Second-order bounds on the C6–C7 π bond order in trans-p-coumaric acid

trans-p-Coumaric acid, C₉H₈O₃, has the SMILES OC(=O)/C=C/c1ccc(O)cc1, whose order numbers its heavy atoms. It is held planar, with these (y, z) in Å: O1 (−1.10, 4.52), C2 (−0.03, 3.67), O3 (1.12, 4.08), C4 (−0.46, 2.26), C5 (0.46, 1.28), C6 (0.23, −0.16), C7 (1.34, −1.03), C8 (1.18, −2.41), C9 (−0.11, −2.97), O10 (−0.34, −4.31), C11 (−1.23, −2.12), C12 (−1.06, −0.75), H on O1 (−0.72, 5.42), H on O10 (0.51, −4.78). The other hydrogens lie on the outer bisectors, with C–H = 1.09 Å. Ĥ is the Coulomb Hamiltonian of 8 of its 14 valence π electrons (78 electrons in all are frozen) in 8 orbitals: π₄² π₅² π₆² π₇² of Hartree–Fock (RHF) in 6-31G, and the lowest 4 of the 5 virtual π combinations closest to the STO-3G space. Its rounded integrals define a finite-basis problem, not the continuum one. Energies are in Eh, with totals counted from E(RHF) = −569.826 Eh. The Fock levels are π₄ −0.481, π₅ −0.413 (28% on C5), π₆ −0.364, π₇ −0.308, π₈ 0.125 (23% on C5), π₉ 0.213 (27% on C12), π₁₀ 0.240 (25% on C2) and π₁₁ 0.349 (27% on C4). Percentages are uncertified weights of orbitals on atoms and, below, of vectors in excitations i → a of the RHF determinant (only the largest are listed).

ψ is the lowest of 1764 ¹A′ states (in Cs), and A is the C6–C7 π bond order, ½(u†v + v†u) summed over spin, for their atomic p_x orbitals u and v. Operators are projected on these states. Atomic orbitals are the valence STO-3G functions, projected on all valence π orbitals, inactive ones included, and Löwdin-orthogonalized. Enclose ⟨A⟩ in ψ with a width quadratic in the error of the trial states φ: the normalized Møller–Plesset wavefunctions through a given order. A sharp floor under the second level may be used. Bounds are rounded outwards. Widths are taken from the printed bounds; other table entries, intermediate steps and diagnostics use unrounded values.

As exceptions, shares of the width and ratios quoted in the text come from the printed numbers. The bound s on the sine of φ's angle to ψ is rounded up.

The one-electron matrix of A has the rounded eigenvalues −0.315, 0 (×6), 0.282, and the frozen electrons add 0.418. Filling the unrounded ones from either end with 4 pairs gives A₋ = −0.22 ≤ A ≤ A₊ = 0.99. The second ¹A′ level (86% π₇ → π₈), rounded down, is β = 0.219. A verified Cholesky factorization of Ĥ − β plus a rank-one term proves that only ψ lies below it (this step needs the whole matrix, and is not timed below). Let E and a be the means in φ, r = (Ĥ − E)φ, σ = ‖r‖ and f = (A − a)φ. By Temple and Eckart, the sine of φ's angle to ψ is at most s = σ/√(σ² + (β − E)²).

For x ⊥ φ, subtracting [Ĥ, |x⟩⟨φ| − |φ⟩⟨x|] from A leaves ⟨A⟩ unchanged since ψ is an eigenstate (the hypervirial theorem). In φ, the mean becomes a′ = a − 2⟨r, x⟩ and the spread ρ = ‖f − Kx‖, where K is Ĥ − E projected off φ. Splitting ψ along and across φ then puts ⟨A⟩ between a′ ∓ 2sρ + s²(A∓ − a′ ∓ 2σ‖x‖), and solving Kx ≈ f removes the term linear in s.

Order 4 has E = −0.0635 and σ = 0.01402, so s = 0.01402/√(0.01402² + 0.2825²) ≈ 0.0496. It has a = 0.62635, ‖f‖ = 0.3042 and ⟨r, f⟩ = 0.000348. On f, K has mean 0.39256 and root mean square 0.42604, so the best multiple is x = (0.39256/0.42604²) f = 2.16 f, with ρ = 0.3042×√(1 − (0.39256/0.42604)²) ≈ 0.118. With x minimizing ρ among m vectors f, Kf, …:
m | ms | ρ | ‖x‖ | a′ | 2sρ | lower | upper
0 | – | 0.304 | 0 | 0.62635 | 0.0301 | 0.594 | 0.658
1 | 8 | 0.118 | 0.658 | 0.62485 | 0.0117 | 0.611 | 0.638
2 | 18 | 0.0452 | 0.845 | 0.62450 | 0.00448 | 0.617 | 0.630
4 | 30 | 0.0118 | 0.893 | 0.62466 | 0.00117 | 0.6213 | 0.6268
8 | 46 | 0.00117 | 0.899 | 0.62470 | 0.000116 | 0.6224 | 0.6258
16 | 69 | 1.13×10⁻⁵ | 0.899 | 0.62471 | 1.12×10⁻⁶ | 0.6225 | 0.6257

At m = 8 the bounds are 0.62470 − 0.000116 − 0.00246×(0.845 + 0.025) and 0.62470 + 0.000116 + 0.00246×(0.365 + 0.025). The two terms in ρ are then 6.8% of the width, against 94% at m = 0. The last x is 38% π₇ → π₉, 20% π₆ → π₁₀ and 16% π₆ → π₈, and its largest contributions to a′ − a are −0.00042 (π₇² → π₈²), −0.00024 (π₇² → π₈ π₁₀) and 0.00022 (π₇ → π₈).

Diagonalization gives 0.624579, from which these errors are counted. Each row uses the first m within 15% of its best width (before clipping to A's range), and the last column divides its width by 0.0138, the distance from RHF's 0.6384 to the uncertified true 0.6246 (A₋ or A₊ marks a bound no better than that):
φ | dimension | σ | s | error of a | of the last a′ | width at m = 0 | m used | lower | upper | relative width
RHF | 1 | 0.221 | 0.710 | 0.014 | 0.017 | 1.2 | 2 | −0.1 | A₊ | 79
order 1 | 153 | 0.0876 | 0.308 | 0.0081 | 0.0040 | 0.48 | 4 | 0.52 | 0.69 | 12
order 2 | 1195 | 0.0453 | 0.160 | 0.0045 | 0.0013 | 0.23 | 8 | 0.601 | 0.638 | 2.7
order 3 | 1747 | 0.0249 | 0.0882 | 0.0028 | 0.00041 | 0.13 | 8 | 0.617 | 0.629 | 0.87
order 4 | 1764 | 0.0140 | 0.0496 | 0.0018 | 0.00013 | 0.064 | 8 | 0.6224 | 0.6258 | 0.25
order 6 | 1764 | 0.00440 | 0.0156 | 0.00067 | 1.1×10⁻⁵ | 0.020 | 16 | 0.62438 | 0.62469 | 0.022
order 8 | 1764 | 0.00132 | 0.00466 | 0.00022 | 9.2×10⁻⁷ | 0.0058 | 16 | 0.624561 | 0.624589 | 0.0020

From order 1 to order 8, s falls 66-fold, the plain width 83-fold and the corrected one 6100-fold. The RHF value, 0.6383879, is first excluded by order 2, and order 8 proves that correlation in this space lowers ⟨A⟩ by 0.013798 to 0.013827. Of the uncertified shift, −0.0138, changes of occupation (chiefly π₅ −0.042, π₆ −0.052, π₇ −0.064, π₈ +0.066 and π₉ +0.052) supply −0.0147. The other 0.0009 is off-diagonal, A_pq times the density matrix, with its largest terms from π₇–π₈ (2×0.0360×0.0494 ≈ 0.0036), π₅–π₈ (2×0.0399×(−0.0248) ≈ −0.0020) and π₅–π₁₀ (2×0.0386×0.0181 ≈ 0.0014).